Mean inverse distances in the exact ground state of masses 5, 1 and ∞ and charges −3/4, −1 and 6

In the 3D continuum (ħ = 1), three particles with masses 5, 1 and ∞ and charges −3/4, −1 and 6 have
H = p₁²/10 + p₂²/2 + 3/(4r₁₂) − 9/(2r₁₃) − 6/r₂₃.
E is the bottom of the spectrum, with particle 3 fixed. Bound ⟨1/r₁₂⟩ and ⟨1/r₂₃⟩ in the ground state.

Final and intermediate bounds are rounded outwards (lower ones down, upper ones up), with their coefficients rounded in the safe direction. Percentages come from the printed numbers.

1. A trial state. Any state's mean energy bounds E from above. Put r₁₂ = x + y, r₁₃ = x + z, r₂₃ = y + z, with volume r₁₂r₁₃r₂₃ dx dy dz. For the weight exp(−αx − βy − γz), let Π = αβγ. In units of 1/Π³, the overlap (the integral of 1) is 2(α + β + γ)(αβ + αγ + βγ) − 4Π, and the integral of 1/r₁₂ is 2α²β² + (α + β + γ)Π. By parts, ψ = e^(−F) has ⟨p²⟩ = ⟨∇²F⟩/2. Take ψ = exp(−2r₁₃ − r₂₃/2).
ψ² has (α, β, γ) = (4, 1, 5), Π = 20 and overlap 2·10·29 − 4·20 = 500. 1/r₁₂ gives 2·4² + 200 = 232, 1/r₁₃ gives 2·20² + 200 = 1000 and 1/r₂₃ gives 2·5² + 200 = 250.
Then p₁² gives 2·1000 = 2000 and p₂² gives (1/2)·250 = 125. The kinetic energy is 0.1·2000 + (1/2)·125 = 525/2 and the net attraction is −(3/4)·232 + (9/2)·1000 + 6·250 = 5826.
Multiplying the exponents by λ gives ⟨H⟩ ≤ 0.525λ² − 11.652λ. At λ ≈ 11.10, E ≤ −11.652²/(4·0.525) ≤ −64.651. That's below the threshold −405/8, so a ground state exists.

2. Bazley's bound. Without 3/(4r₁₂) the ground state is exp(−45r₁₃/2 − 6r₂₃), at −405/8 − 18 = −549/8, and the next level is 27/2 higher. The bare ground state has ⟨r₁₂⟩ = 3/45 + 3/12 − (3·(45/2)² + 7·(45/2)·6 + 3·6²)/(2·(57/2)³) ≤ 0.2612, so by Cauchy–Schwarz 3/(4r₁₂) is at least (3/4)/0.2612 times its projector. That lifts this one state and leaves the next level where it is.
E ≥ −549/8 + min((3/4)/0.2612, 27/2) ≥ −65.754.

3. Varying the repulsion. The ground state is a trial state for H + s/r₁₂, so a lower bound L on that gives s⟨1/r₁₂⟩ ≥ L + 64.651.
s = −0.75: L = −549/8 = −68.625, so ⟨1/r₁₂⟩ ≤ 5.30.
s = −0.375: L = −549/8 + min((3/8)/0.2612, 27/2) ≥ −67.190, so ⟨1/r₁₂⟩ ≤ 6.78.
s = 1.35: L = −549/8 + min(2.1/0.2612, 27/2) ≥ −60.586, so ⟨1/r₁₂⟩ ≥ 3.01.
s = 2.75: L = −549/8 + min(3.5/0.2612, 27/2) ≥ −55.226, so ⟨1/r₁₂⟩ ≥ 3.42.
s = 4.45: L = −549/8 + min(5.2/0.2612, 27/2) = −55.125, so ⟨1/r₁₂⟩ ≥ 2.14.

4. Varying particle 2's attraction. The same works for H + s/r₂₃. For 1s exponents a and b, ⟨r₁₂⟩ = 3/(2a) + 3/(2b) − (3a² + 7ab + 3b²)/(2(a + b)³).
s = −3: the exponent becomes 9 and ⟨r₁₂⟩ ≤ 0.1825; L = −405/8 − 9²/2 + min((3/4)/0.1825, 30.375) ≥ −87.016, so ⟨1/r₂₃⟩ ≤ 7.46.
s = −1: the exponent becomes 7 and ⟨r₁₂⟩ ≤ 0.2271; L = −405/8 − 7²/2 + min((3/4)/0.2271, 18.375) ≥ −71.823, so ⟨1/r₂₃⟩ ≤ 7.18.
s = 1: the exponent becomes 5 and ⟨r₁₂⟩ ≤ 0.3095; L = −405/8 − 5²/2 + min((3/4)/0.3095, 9.375) ≥ −60.702, so ⟨1/r₂₃⟩ ≥ 3.94.
s = 3: the exponent becomes 3 and ⟨r₁₂⟩ ≤ 0.5059; L = −405/8 − 3²/2 + min((3/4)/0.5059, 3.375) ≥ −53.643, so ⟨1/r₂₃⟩ ≥ 3.66.

5. The virial theorem. The kinetic energy is T = −E ≥ 64.651, and dilating the bare bound −549/8 limits the attraction to 2√((549/8)T). The repulsion is the attraction less 2T, and that limit falls for T > 549/32, so ⟨1/r₁₂⟩ ≤ 2(√((549/8)·64.651) − 64.651)/(3/4) ≤ 5.22.

Result: 3.42 ≤ ⟨1/r₁₂⟩ ≤ 5.22 and 3.94 ≤ ⟨1/r₂₃⟩ ≤ 7.18. The trial state has 5.15 and 5.55, and the widths are 35.0% and 58.4% of those, against 1.7% for the energy. A large basis gives 4.97 and 5.38 (uncertified).

Second case. Three particles with masses 5, 1 and ∞ and charges −3/2, −1 and 6 have
H = p₁²/10 + p₂²/2 + 3/(2r₁₂) − 9/r₁₃ − 6/r₂₃.

1. A trial state. Take ψ = exp(−5r₁₃ − r₂₃/2).
ψ² has (α, β, γ) = (10, 1, 11), Π = 110 and overlap 2·22·131 − 4·110 = 5324. 1/r₁₂ gives 2·10² + 2420 = 2620, 1/r₁₃ gives 2·110² + 2420 = 26620 and 1/r₂₃ gives 2·11² + 2420 = 2662.
Then p₁² gives 5·26620 = 133100 and p₂² gives (1/2)·2662 = 1331. The kinetic energy is 0.1·133100 + (1/2)·1331 = 27951/2 and the net attraction is −(3/2)·2620 + 9·26620 + 6·2662 = 251622.
Multiplying the exponents by λ gives ⟨H⟩ ≤ 2.625λ² − 47.26183λ. At λ ≈ 9.002, E ≤ −47.26183²/(4·2.625) ≤ −212.731. That's below the threshold −405/2, so a ground state exists.

2. Bazley's bound. Without 3/(2r₁₂) the ground state is exp(−45r₁₃ − 6r₂₃), at −405/2 − 18 = −441/2, and the next level is 27/2 higher. The bare ground state has ⟨r₁₂⟩ = 3/90 + 3/12 − (3·45² + 7·45·6 + 3·6²)/(2·51³) ≤ 0.2530, so by Cauchy–Schwarz 3/(2r₁₂) is at least (3/2)/0.2530 times its projector.
E ≥ −441/2 + min((3/2)/0.2530, 27/2) ≥ −214.572.

3. Varying the repulsion. The ground state is a trial state for H + s/r₁₂, so a lower bound L on that gives s⟨1/r₁₂⟩ ≥ L + 212.731.
s = −1.5: L = −441/2 = −220.5, so ⟨1/r₁₂⟩ ≤ 5.18.
s = −0.75: L = −441/2 + min((3/4)/0.2530, 27/2) ≥ −217.536, so ⟨1/r₁₂⟩ ≤ 6.41.
s = 1: L = −441/2 + min(2.5/0.2530, 27/2) ≥ −210.619, so ⟨1/r₁₂⟩ ≥ 2.11.
s = 1.9: L = −441/2 + min(3.4/0.2530, 27/2) ≥ −207.062, so ⟨1/r₁₂⟩ ≥ 2.98.
s = 3.6: L = −441/2 + min(5.1/0.2530, 27/2) = −207, so ⟨1/r₁₂⟩ ≥ 1.59.

4. Varying particle 2's attraction. The same works for H + s/r₂₃.
s = −4: the exponent becomes 10 and ⟨r₁₂⟩ ≤ 0.1548; L = −405/2 − 10²/2 + min((3/2)/0.1548, 37.5) ≥ −242.811, so ⟨1/r₂₃⟩ ≤ 7.52.
s = −2: the exponent becomes 8 and ⟨r₁₂⟩ ≤ 0.1914; L = −405/2 − 8²/2 + min((3/2)/0.1914, 24) ≥ −226.664, so ⟨1/r₂₃⟩ ≤ 6.97.
s = 2: the exponent becomes 4 and ⟨r₁₂⟩ ≤ 0.3770; L = −405/2 − 4²/2 + min((3/2)/0.3770, 6) ≥ −206.522, so ⟨1/r₂₃⟩ ≥ 3.10.

5. The virial theorem. The kinetic energy is T = −E ≥ 212.731, and dilating the bare bound −441/2 limits the attraction to 2√((441/2)T). The repulsion is the attraction less 2T, and that limit falls for T > 441/8, so ⟨1/r₁₂⟩ ≤ 2(√((441/2)·212.731) − 212.731)/(3/2) ≤ 5.14.

Result: 2.98 ≤ ⟨1/r₁₂⟩ ≤ 5.14 and 3.10 ≤ ⟨1/r₂₃⟩ ≤ 6.97. The trial state has 4.43 and 4.50, and the widths are 48.8% and 86.0% of those, against 0.87% for the energy. A large basis gives 4.48 and 4.57 (uncertified).

Third case. Three particles with masses 5, 1 and ∞ and charges −2, −1 and 6 have
H = p₁²/10 + p₂²/2 + 2/r₁₂ − 12/r₁₃ − 6/r₂₃.

1. A trial state. Take ψ = exp(−7r₁₃ − r₂₃/2).
ψ² has (α, β, γ) = (14, 1, 15), Π = 210 and overlap 2·30·239 − 4·210 = 13500. 1/r₁₂ gives 2·14² + 6300 = 6692, 1/r₁₃ gives 2·210² + 6300 = 94500 and 1/r₂₃ gives 2·15² + 6300 = 6750.
Then p₁² gives 7·94500 = 661500 and p₂² gives (1/2)·6750 = 3375. The kinetic energy is 0.1·661500 + (1/2)·3375 = 135675/2 and the net attraction is −2·6692 + 12·94500 + 6·6750 = 1161116.
Multiplying the exponents by λ gives ⟨H⟩ ≤ 5.025λ² − 86.0085λ. At λ ≈ 8.558, E ≤ −86.0085²/(4·5.025) ≤ −368.03. That's below the threshold −360, so a ground state exists.

2. Bazley's bound. Without 2/r₁₂ the ground state is exp(−60r₁₃ − 6r₂₃), at −360 − 18 = −378, and the next level is 27/2 higher. The bare ground state has ⟨r₁₂⟩ = 3/120 + 3/12 − (3·60² + 7·60·6 + 3·6²)/(2·66³) ≤ 0.2517, so by Cauchy–Schwarz 2/r₁₂ is at least 2/0.2517 times its projector.
E ≥ −378 + min(2/0.2517, 27/2) ≥ −370.06.

3. Varying the repulsion. The ground state is a trial state for H + s/r₁₂, so a lower bound L on that gives s⟨1/r₁₂⟩ ≥ L + 368.03.
s = −2: L = −378, so ⟨1/r₁₂⟩ ≤ 4.99.
s = −1: L = −378 + min(1/0.2517, 27/2) ≥ −374.03, so ⟨1/r₁₂⟩ ≤ 6.
s = 0.6: L = −378 + min(2.6/0.2517, 27/2) ≥ −367.68, so ⟨1/r₁₂⟩ ≥ 0.583.
s = 1.3: L = −378 + min(3.3/0.2517, 27/2) ≥ −364.89, so ⟨1/r₁₂⟩ ≥ 2.41.
s = 2.9: L = −378 + min(4.9/0.2517, 27/2) = −364.5, so ⟨1/r₁₂⟩ ≥ 1.21.

4. Varying particle 2's attraction. The same works for H + s/r₂₃.
s = −4: the exponent becomes 10 and ⟨r₁₂⟩ ≤ 0.1527; L = −360 − 10²/2 + min(2/0.1527, 37.5) ≥ −396.91, so ⟨1/r₂₃⟩ ≤ 7.22.
s = −2: the exponent becomes 8 and ⟨r₁₂⟩ ≤ 0.1897; L = −360 − 8²/2 + min(2/0.1897, 24) ≥ −381.46, so ⟨1/r₂₃⟩ ≤ 6.72.
s = 2: the exponent becomes 4 and ⟨r₁₂⟩ ≤ 0.3762; L = −360 − 4²/2 + min(2/0.3762, 6) ≥ −362.69, so ⟨1/r₂₃⟩ ≥ 2.67.

5. The virial theorem. The kinetic energy is T = −E ≥ 368.03, and dilating the bare bound −378 limits the attraction to 2√(378T). The repulsion is the attraction less 2T, and that limit falls for T > 189/2, so ⟨1/r₁₂⟩ ≤ 2(√(378·368.03) − 368.03)/2 ≤ 4.96.

Result: 2.41 ≤ ⟨1/r₁₂⟩ ≤ 4.96 and 2.67 ≤ ⟨1/r₂₃⟩ ≤ 6.72. The trial state has 4.24 and 4.28, and the widths are 60.1% and 94.6% of those, against 0.55% for the energy. A large basis gives 4.01 and 4.05 (uncertified).